Order of two Bloch levels at k = (1/2, 0, 0) in a base-centred orthorhombic lattice with space group Aem2

A particle in the infinite continuum has H = −∇² + V, with

V = −0.4 C₁ + 0.5 C₂ − 0.3 C₃
C₁ = cos x
C₂ = sin x sin y cos z
C₃ = cos x sin 2z

The coordinates are the phases bᵢ·r of the conventional cell's reciprocal basis, so ∇² = ∂x² + 1.5∂y² + 0.5∂z², with energies in units of ħ²b₁²/2m. Reciprocal vectors G = (h, j, l) have integer entries with j + l even, and |G|² = h² + 1.5j² + 0.5l².

At Bloch vector k = (1/2, 0, 0), sector A is odd under (x, y, z) → (−x, y + π, z) and (−x, −y, z). Sector B is even under (−x, y + π, z) and (−x, −y, z). Bound their lowest levels, E_A and E_B, and Δ = E_B − E_A.

Bounds are rounded outwards (lower ones down, upper ones up). Percentages and bounds on Δ come from the printed numbers.

Term by term V ≥ −(0.4×1 + 0.5×1 + 0.3×1) = −1.2, and subdividing the cell proves V ≥ v = −0.796.

Sector A has symmetrized waves of kinetic energy 0.25, 2.25, 2.25, …, of which nine are needed.

function | kinetic energy t | mean square
f₁ = sin(x/2) | 0.25 | 1/2
f₂ = sin(3x/2) | 2.25 | 1/2
f₃ = cos(x/2) sin y cos z | 2.25 | 1/8
f₄ = sin(x/2) sin 2z | 2.25 | 1/4
f₅ = cos(3x/2) sin y cos z | 4.25 | 1/8
f₆ = sin(3x/2) sin 2z | 4.25 | 1/4
f₇ = sin(5x/2) | 6.25 | 1/2
f₈ = cos(5x/2) sin y cos z | 8.25 | 1/8
f₉ = sin(5x/2) sin 2z | 8.25 | 1/4

C₁f₁ = −(1/2) f₁ + (1/2) f₂
C₂f₁ = (1/2) f₃ − (1/2) f₅
C₃f₁ = −(1/2) f₄ + (1/2) f₆
Vf₁ = 0.2 f₁ − 0.2 f₂ + 0.25 f₃ + 0.15 f₄ − 0.25 f₅ − 0.15 f₆
C₁f₂ = (1/2) f₁ + (1/2) f₇
C₂f₂ = (1/2) f₃ − (1/2) f₈
C₃f₂ = (1/2) f₄ + (1/2) f₉
Vf₂ = −0.2 f₁ + 0.25 f₃ − 0.15 f₄ − 0.2 f₇ − 0.25 f₈ − 0.15 f₉

So f₁ has energy θ = 0.25 + 0.2 = 0.45, and squared couplings (after normalization) w₂ = 0.2² = 0.04, w₃ = 0.25²/4 = 0.015625, w₄ = 0.15²/2 = 0.01125, w₅ = 0.25²/4 = 0.015625 and w₆ = 0.15²/2 = 0.01125. Orthogonal to f₁ and f₂, H ≥ t + v ≥ 2.25 − 0.796 = 1.454. So E = 0.3929 is a lower bound if the Schur complement of H − E on f₁ and f₂ is nonnegative. Each other function lowers that by at most the product of its couplings over t + v − E, which leaves 1/2 × [[a, b], [b, c]], with
a = 0.0571 − 0.026875/1.0611 − 0.026875/3.0611 ≥ 0.02299
c = 1.8571 − 0.026875/1.0611 − 0.04/5.0611 − 0.026875/7.0611 ≥ 1.82006
|b| = |−0.2 − 0.004375/1.0611| ≤ 0.20413
As a > 0 and ac ≥ b², E_A ≥ 0.3929. From above, f₁ + u f₂ has energy (0.45 − 0.4 u + 2.25 u²)/(1 + u²), and u = 0.11 gives E_A ≤ 0.4281.

Sector B starts at t = 0.25, 2.25, 2.25, …, of which nine are needed.

function | t | mean square
g₁ = cos(x/2) | 0.25 | 1/2
g₂ = cos(3x/2) | 2.25 | 1/2
g₃ = sin(x/2) sin y cos z | 2.25 | 1/8
g₄ = cos(x/2) sin 2z | 2.25 | 1/4
g₅ = sin(3x/2) sin y cos z | 4.25 | 1/8
g₆ = cos(3x/2) sin 2z | 4.25 | 1/4
g₇ = cos(5x/2) | 6.25 | 1/2
g₈ = sin(5x/2) sin y cos z | 8.25 | 1/8
g₉ = cos(5x/2) sin 2z | 8.25 | 1/4

C₁g₁ = (1/2) g₁ + (1/2) g₂
C₂g₁ = (1/2) g₃ + (1/2) g₅
C₃g₁ = (1/2) g₄ + (1/2) g₆
Vg₁ = −0.2 g₁ − 0.2 g₂ + 0.25 g₃ − 0.15 g₄ + 0.25 g₅ − 0.15 g₆
C₁g₂ = (1/2) g₁ + (1/2) g₇
C₂g₂ = −(1/2) g₃ + (1/2) g₈
C₃g₂ = (1/2) g₄ + (1/2) g₉
Vg₂ = −0.2 g₁ − 0.25 g₃ − 0.15 g₄ − 0.2 g₇ + 0.25 g₈ − 0.15 g₉

Here θ = 0.25 − 0.2 = 0.05, and w₂ = 0.2² = 0.04, w₃ = 0.25²/4 = 0.015625, w₄ = 0.15²/2 = 0.01125, w₅ = 0.25²/4 = 0.015625 and w₆ = 0.15²/2 = 0.01125. Keeping g₁ and g₂, with E = 0.0061 below 2.25 − 0.796:
a = 0.0439 − 0.026875/1.4479 − 0.026875/3.4479 ≥ 0.01754
c = 2.2439 − 0.026875/1.4479 − 0.04/5.4479 − 0.026875/7.4479 ≥ 2.21438
|b| = |−0.2 + 0.004375/1.4479| ≤ 0.19698
As a > 0 and ac ≥ b², E_B ≥ 0.0061. From above, g₁ + u g₂ has energy (0.05 − 0.4 u + 2.25 u²)/(1 + u²), and u = 0.09 gives E_B ≤ 0.0320.

So far −0.422 ≤ Δ ≤ −0.3609, which already puts B lower. Now let P project on a sector's n functions of least kinetic energy, listed above or not. Ritz's upper bound ignores the rest. Schur's lower bound keeps the couplings to them, but lowers V to −0.796 among them. Aronszajn's lowers W = V + 0.796 ≥ 0 to WP(PWP)⁻¹PW, and also bounds the second level, which Temple's inequality needs.

sector | n | Ritz (upper) | Schur | Aronszajn | Temple | (upper − best lower)/splitting | time
A | 1 | 0.450 | 0.379 | 0.383 | 0.356 | 17% | 5 ms
A | 6 | 0.4121 | 0.4050 | 0.4051 | 0.3971 | 1.8% | 5 ms
A | 14 | 0.40653 | 0.40638 | 0.40639 | 0.40586 | 0.036% | 6 ms
A | 33 | 0.40640210 | 0.40640143 | 0.40640143 | 0.40639622 | 0.00017% | 7 ms
B | 1 | 0.050 | −0.004 | 0.000 | −0.017 | 13% | 4 ms
B | 6 | 0.0202 | 0.0108 | 0.0112 | 0.0035 | 2.3% | 4 ms
B | 14 | 0.01261 | 0.01250 | 0.01250 | 0.01219 | 0.028% | 5 ms
B | 33 | 0.01251145 | 0.01251065 | 0.01251066 | 0.01250600 | 0.00020% | 7 ms

Hence −0.39389144 ≤ Δ ≤ −0.39388998, and B is lower. Among all the levels at this k (uncertified), E_A is band 2 and E_B is band 1.

First-order perturbation theory gives Δ = −0.4. Second order gives 0.45 − 0.066875/2 − 0.026875/4 ≈ 0.40984 for A, which is provably too high, by about 0.87% of |Δ|. For B it gives 0.05 − 0.066875/2 − 0.026875/4 ≈ 0.00984, which is provably too low, by about 0.68% of |Δ|.

Against E_B ≈ 0.01251070 (from a more precise calculation), at n = 14 the Ritz value, 0.01260583, is 0.00009513 too high and the Schur bound, 0.01250124, is 0.00000946 too low. The omitted part of the state has mean kinetic energy 8.4 and mean potential −0.05 (uncertified), where the bound assumes −0.796. Giving every omitted function the least of their kinetic energies, 8.25, makes the Schur bound 0.01249840, which multiplies its error by 1.3. Using the floor −1.2 instead makes the Schur bound 0.01249533, which multiplies its error by 1.6.